Bounds on the charge dispersion of a superconducting island with Josephson energy −25 cos φ + 1.2 cos 2φ − 1.2 cos 6φ

A superconducting island has H = 4(n − g)² + V in units of its charging energy e²/2C, with V = −25 cos φ + 1.2 cos 2φ − 1.2 cos 6φ. The phase φ has period 2π, and n = −i d/dφ counts Cooper pairs, with no cut-off. The offset charge is g. V has a local minimum of −25.0 at φ = 0; a local minimum of 25.0 at φ = π; local maxima of 25.2 at φ ≈ ±2.90. Bound the charge dispersion, Δ, which is the ground energy at g = ½ minus that at g = 0.

Bounds, including derived ones, are rounded outwards (lower ones down, upper ones up). The relative width of Δ's interval comes from the printed numbers.

Gauging g away makes ψ periodic at g = 0 and antiperiodic at g = ½. Let E₀ be the lowest periodic level, and E₊ and E₋ the lowest even and odd antiperiodic ones, so that Δ = min(E₊, E₋) − E₀. In z = cos φ, V = −38.4z⁶ + 57.6z⁴ − 19.2z² − 25z. Each of these states has the sign of a known function G, so μₜ = ∫zᵗ Gψ dφ are moments of a positive measure (Handy and Bessis). Write (H − E)Gh = GR, with primes for d/dz. Then ∫GRψ = 0 for h = zᵗ is their recursion, and their Hankel minors are nonnegative.
For E₀, with G = 1 and μ₀ = 1:
  R = (4z² − 4)h″ + 4zh′ + (−38.4z⁶ + 57.6z⁴ − 19.2z² − 25z − E)h
  −38.4μₜ₊₆ + 57.6μₜ₊₄ − 19.2μₜ₊₂ − 25μₜ₊₁ + [4t² − E]μₜ − 4t(t − 1)μₜ₋₂ = 0
  μ₆ = (−5E − 125μ₁ − 96μ₂ + 288μ₄)/192
  μ₇ = (20μ₁ − 5Eμ₁ − 125μ₂ − 96μ₃ + 288μ₅)/192
  μ₈ = (−80 − 15E − 375μ₁ − 128μ₂ − 10Eμ₂ − 250μ₃ + 672μ₄)/384
  μ₄μ₆ − μ₅² = (−5Eμ₄ − 125μ₁μ₄ − 96μ₂μ₄ + 288μ₄² − 192μ₅²)/192 ≥ 0
For E₊, with G = cos(φ/2) and μ₀ = 1:
  R = (4z² − 4)h″ + (8z − 4)h′ + (−38.4z⁶ + 57.6z⁴ − 19.2z² − 25z + 1 − E)h
  −38.4μₜ₊₆ + 57.6μₜ₊₄ − 19.2μₜ₊₂ − 25μₜ₊₁ + [(2t + 1)² − E]μₜ − 4tμₜ₋₁ − 4t(t − 1)μₜ₋₂ = 0
  μ₆ = (5 − 5E − 125μ₁ − 96μ₂ + 288μ₄)/192
  μ₇ = (−20 + 45μ₁ − 5Eμ₁ − 125μ₂ − 96μ₃ + 288μ₅)/192
  μ₈ = (−65 − 15E − 455μ₁ − 38μ₂ − 10Eμ₂ − 250μ₃ + 672μ₄)/384
  μ₄μ₆ − μ₅² = (5μ₄ − 5Eμ₄ − 125μ₁μ₄ − 96μ₂μ₄ + 288μ₄² − 192μ₅²)/192 ≥ 0
For E₋, with G = sin(φ/2) and μ₀ = 1:
  R = (4z² − 4)h″ + (8z + 4)h′ + (−38.4z⁶ + 57.6z⁴ − 19.2z² − 25z + 1 − E)h
  −38.4μₜ₊₆ + 57.6μₜ₊₄ − 19.2μₜ₊₂ − 25μₜ₊₁ + [(2t + 1)² − E]μₜ + 4tμₜ₋₁ − 4t(t − 1)μₜ₋₂ = 0
  μ₆ = (5 − 5E − 125μ₁ − 96μ₂ + 288μ₄)/192
  μ₇ = (20 + 45μ₁ − 5Eμ₁ − 125μ₂ − 96μ₃ + 288μ₅)/192
  μ₈ = (−65 − 15E − 295μ₁ − 38μ₂ − 10Eμ₂ − 250μ₃ + 672μ₄)/384
  μ₄μ₆ − μ₅² = (5μ₄ − 5Eμ₄ − 125μ₁μ₄ − 96μ₂μ₄ + 288μ₄² − 192μ₅²)/192 ≥ 0

An h with R > 0 contradicts this, and so excludes E. For G = 1 and E = −14,
  h = −z² − 1.5z
  h′ = −2z − 1.5
  h″ = −2
  R = 38.4z⁸ + 57.6z⁷ − 57.6z⁶ − 86.4z⁵ + 19.2z⁴ + 53.8z³ + 7.5z² − 27z + 8
R is positive for −1 < z < 1, with minimum 1.3 at z ≈ 0.454. Here h changes sign at z = 0. Kept only where h < 0, so that hR < 0, the test function is a trial state of energy below E, so E₀ < −14.
For G = cos(φ/2) and E = −20,
  h = z² + 0.8
  h′ = 2z
  h″ = 2
  R = −38.4z⁸ + 26.88z⁶ + 26.88z⁴ − 25z³ + 29.64z² − 28z + 8.8
R is positive for −1 < z < 1. As h > 0 too, the local energy E + R/h exceeds E, and E₊ > −20 (Barta).
The table has the best bounds found as more moments are used, each with an exactly checked h. Diagonalization guides the search for E.

moments up to | E₀ | E₊ | E₋ | Δ | seconds
z⁶ | [−25.1, 25.5] | [−24.1, 26.4] | [−24.2, 26.3] | ≤ 51.4 | 0.1
z⁸ | [−19.7, −15.3] | [−19.2, −15.8] | [−9.6, −0.8] | ≤ 3.9 | 0.1
z¹⁰ | [−18.7, −16.3] | [−18.5, −16.4] | [−6.5, −4.5] | ≤ 2.3 | 0.1
z¹² | [−17.87, −17.20] | [−17.73, −17.34] | [−6.1, −4.7] | ≤ 0.53 | 0.1
z¹⁶ | [−17.5626, −17.5538] | [−17.5612, −17.5547] | [−5.3028, −5.2980] | ≤ 0.0079 | 0.2
z²⁰ | [−17.558238, −17.558165] | [−17.558070, −17.558037] | [−5.30023, −5.30010] | [0.000095, 0.000201] | 0.4
z²⁴ | [−17.5582022, −17.5582008] | [−17.55805455, −17.55805392] | [−5.3001607, −5.3001585] | [0.00014625, 0.00014828] | 0.7
z²⁸ | [−17.558201496, −17.558201490] | [−17.558054252, −17.558054249] | [−5.300159538, −5.300159535] | [0.000147238, 0.000147247] | 1

The last interval for Δ has a width of 6.1×10⁻⁵ times its midpoint. At g = ½ the ground state is even about φ = 0 in this gauge, and the first excitation energy lies in [12.257894711, 12.257894717].

The same method gives Δ as the capacitance is scaled, with V and the unit of energy kept. The factors 2 and 3 were not tried, as diagonalization gives too small a Δ there.

factor | Δ
0.5 | [0.0095171, 0.0095239]
1 | [0.000147238, 0.000147247]